Delsarte–Yudin bounds for 50 quaternionic lines on ℍP³ with the long-range repulsion −r^(3/2)

N = 50 lines in quaternionic 4-space act as classical particles. Unit vectors x and y have the distance r = √(1 − |⟨x,y⟩|²). The energy E sums −r^(3/2) over all 1225 pairs, and E₀ is its minimum.

Bounds are rounded outwards (lower ones down, upper ones up). Gaps come from the printed bounds.

With t = |⟨x,y⟩|², a pair has f(t) = −(1 − t)^(3/4). The zonal polynomials of ℍP³ are P₁ = (4t − 1)/3, P₂ = (15t² − 9t + 1)/7, P₃ = (55t³ − 55t² + 15t − 1)/14, P₄ = (1001t⁴ − 1430t³ + 660t² − 110t + 5)/126, … By the addition theorem, each structure factor S_k = 1 + (1/25) Σ_pairs P_k(t) is a sum of squares. For h = Σ c_k P_k,
E = 1250 c₀ − 25 h(1) + Σ_pairs (f − h) + 25 Σ_(k≥1) c_k S_k,
so E₀ ≥ 1250 c₀ − 25 h(1) if h ≤ f and c₁, c₂, … ≥ 0.

Where should h touch f? The uniform moments are ⟨t^j⟩ = 1/4, 1/12, 1/30, … If S₁ to S_m vanished, a particle's 49 partners would have Σ t^j = 50⟨t^j⟩ − 1 = 23/2, 19/6, 2/3, … up to j = m. Rule m, the Gauss or Radau quadrature for these sums, puts w partners at each root t of a polynomial. As f's derivatives are nonnegative, its Hermite interpolant there is an h ≤ f. Each has c_k ≥ 0, and proves E₀ ≥ 25 Σ w f. The last column is the rule's own 1 + Σ w P_(m+1)(t), which no real configuration can make negative. All entries are calculated from the unrounded t and w.
m | polynomial | t (w) | f(t) | lower bound | S_(m+1)
1 | 98t − 23 | 0.235 (49) | −0.8182 | −1002.34 | −1.0
2 | t(69t − 19) | 0 (7.24), 0.275 (41.76) | −1.000, −0.7854 | −1000.9403 | 0.81
At m = 3, 165t² + 27t − 17 has a root outside (0, 1). Rule 2 has S₄ = 1.5, S₅ = 0.68, S₆ = 1.1, S₇ = 0.97, S₈ = 1.0, and nothing negative up to k = 14, so by duality those degrees add nothing.

For an explicit h of degree 2, round the nodes to 0, 0.28, 0.28 (doubled where h is tangent). Calculated unrounded and shown to 7 decimals, f's divided differences are
order 0: −1, −0.7816267, −0.7816267
order 1: 0.7799047, 0.8141945
order 2: 0.1224633
h = −1 + 0.7799047t + 0.1224633t(t − 0.28)
= −1 + 0.745615t + 0.1224633t²
= −0.803391 + 0.6143197 P₁ + 0.0571495 P₂.
Here f − h = t(t − 0.28)² f⁽³⁾(ξ)/6 ≥ 0, h(1) = −0.131922 and E₀ ≥ −1000.941.

The best of 229 numerical descents has, numerically, 50 inequivalent sites, with t from 0.0004 to 0.377. Its verified energy gives −1000.9403 ≤ E₀ ≤ −1000.8811. Random positions average −983.51, so the correlation energy (the amount that the upper bound saves) is 17.37. Relative to the correlation energy, the gap is 8.4% at degree 1 and 0.34% at 2.

Of the remaining gap of 0.0592, Σ (f − h) supplies 96.9% (all shares are uncertified, and from unrounded values). Here the trial's pairs are assigned to the relaxed optimum's nearest shell in t:
r | partners, relaxed | partners, trial | share of gap
0.851 | 41.8 | 40.08 | 54.9%
1.000 | 7.24 | 8.92 | 42.0%
The S_k supply 3.1%. Forbidding P_k at degree 2 adds the last column to the relative gap. A 0 means zero within the solvers' tolerance.
k | c_k | relaxed S_k | trial S_k | share of gap | loss
1 | 0.614 | 0 | 1.0×10⁻⁷ | under 0.1% | 1300%
2 | 0.0569 | 0 | 0.0013 | 3.1% | 8.0%

No slack term can exceed the gap, so a ground state has every r ≥ 0.28 (by interval bounds on the last f − h; the trial's least is 0.789) and S₁ ≤ 0.0592/(25c₁) ≤ 0.0039.